Deep tunnelling of CD₃ in methyl vinyl ketone

The CD₃ group of methyl vinyl ketone (SMILES C=CC(C)=O), with the dihedral O–C–C–C near 180°, turns about its C–C bond. In cm⁻¹, on 2π-periodic functions,

H = −2.77 d²/dφ² + V, V = 407(1 − cos 3φ)/2 − (1 − cos 6φ)/2.

V was fitted to MP2/def2-TZVP energies along a relaxed scan, and F = 2.77 comes from the reduced moment of inertia; the rounded numbers define H.

The ground state, of energy E₀, has period 2π/3. The lowest level whose state gains a phase exp(2πi/3) over that angle lies higher by δ. Bound δ without subtracting two energies. All claims are about this model, not about experiment.

Bounds on E₀, δ and the integrals M and R are rounded outwards (lower ones down, upper ones up), but the tabulated q± and ψ± to the nearest. Ratios, percentages and bounds on δ come from the printed numbers.

Put θ = 3φ, let ψ be the ground state, and write M = ∫ψ² dθ and R = ∫ψ⁻² dθ over one period. Write the other state as fψ, with f(θ + 2π) = exp(2πi/3)f(θ). Then δ = min 24.93∫ψ²|f′|²/∫ψ²|f|². Over any period f changes by √3|f|, so by Cauchy–Schwarz 3|f|² ≤ R∫ψ²|f′|², and δ ≥ 74.79/(MR). Since 4·1 < 407, V rises all the way from θ = 0 to π, and ψ falls. Now try f = 1 + (exp(2πi/3) − 1)t, with t(θ) = R⁻¹∫₀^θ ψ⁻². It has |f|² = 1 − 3t(1 − t), and ψ²t ≤ θ/R up to π, so ∫ψ²|f|² ≥ M − 3π²/R and δ ≤ 74.79/(MR − 3π²).

A rough E₀ is enough. With c = cos θ, exp(1.9c) has local energy 112.5027 − 156.133c + 90.9973c² ≥ 45.5, which is Barta's lower bound. The state cos^8(θ/2) has ⟨c⟩ = 8/9 and energy 24.93·8²/60 + 407/18 − 17/(9·10) ≈ 26.59 + 22.61 − 0.19. So 45.5 ≤ E₀ ≤ 49.1.

Start at the barrier top with ψ = 1, ψ′ = 0, and follow ψ″ = qψ, q = (V − E₀)/24.93, into the well. By Sturm's comparison a larger q makes ψ larger. On 4 steps of 45°, use q₊ = (max V − 45.5)/24.93 or q₋ = (min V − 49.1)/24.93, with values of ψ± at each step's end:

θ | V | q₋ | q₊ | ψ₋ | ψ₊
180° to 135° | 407.0 to 346.9 | 11.95 | 14.50 | 7.58 | 9.98
135° to 90° | 346.9 to 202.5 | 6.153 | 12.09 | 63.1 | 160
90° to 45° | 202.5 to 59.1 | 0.4013 | 6.298 | 200 | 1370
45° to 0° | 59.1 to 0.0 | −1.970 | 0.5457 | held | 4460

The first entries are cosh(3.456π/4) and cosh(3.808π/4). ψ₋ is held constant from the step on which it would turn down, since the true ψ keeps rising. Integrating exactly, M ≤ 2∫ψ₊² ≤ 1.46×10⁷ and R ≤ 2∫ψ₋⁻² ≤ 0.580, which already proves δ ≥ 8.83×10⁻⁶ cm⁻¹. The table refines the steps, and its starred rows use 48.548 ≤ E₀ ≤ 48.549, from 11 plane waves and a Schur complement.

steps | M | R | δ | upper/lower | time
4 | [92900, 1.46×10⁷] | [0.525, 0.580] | [8.83×10⁻⁶, 0.00154] | 170 | <1 ms
20 | [952000, 2870000] | [0.5267, 0.5331] | [4.88×10⁻⁵, 0.000150] | 3.1 | 2 ms
100 | [1400000, 1980000] | [0.5275, 0.5310] | [7.11×10⁻⁵, 0.000102] | 1.43 | 7 ms
500 | [1510000, 1840000] | [0.5278, 0.5307] | [7.65×10⁻⁵, 9.39×10⁻⁵] | 1.23 | 30 ms
2500 | [1540000, 1810000] | [0.5278, 0.5307] | [7.78×10⁻⁵, 9.21×10⁻⁵] | 1.18 | 200 ms
2500* | [1579000, 1592000] | [0.530162, 0.530190] | [8.860×10⁻⁵, 8.935×10⁻⁵] | 1.0085 | 200 ms
20000* | [1584700, 1586300] | [0.5301738, 0.5301779] | [8.8927×10⁻⁵, 8.9022×10⁻⁵] | 1.0011 | 1.4 s

At 2500 steps the rough E₀ accounts for 95% of ln(upper/lower). In the end E₀ is known to 0.001 cm⁻¹ and δ to 9.5×10⁻⁸, or 0.11% of itself; subtraction would need both levels to 10 digits (uncertified, it gives 8.8973×10⁻⁵). Half a tunnelling period of the CD₃ group in methyl vinyl ketone is about 1.9×10⁻⁷ s. Mathieu's deep-well formula 149.58·√(2/π)·s^(3/4)·exp(−4√s), with s = 407/24.93 ≈ 16.3257 and the term −1(1 − cos 6φ)/2 ignored, gives 9.28×10⁻⁵, or 1.04 times the lower bound.

Gaps and ratios use the printed bounds unless stated. Intermediate decimals and uncertified values are each rounded from full precision. The final bounds are the row with 20000 steps, and the worked staircase is the first row.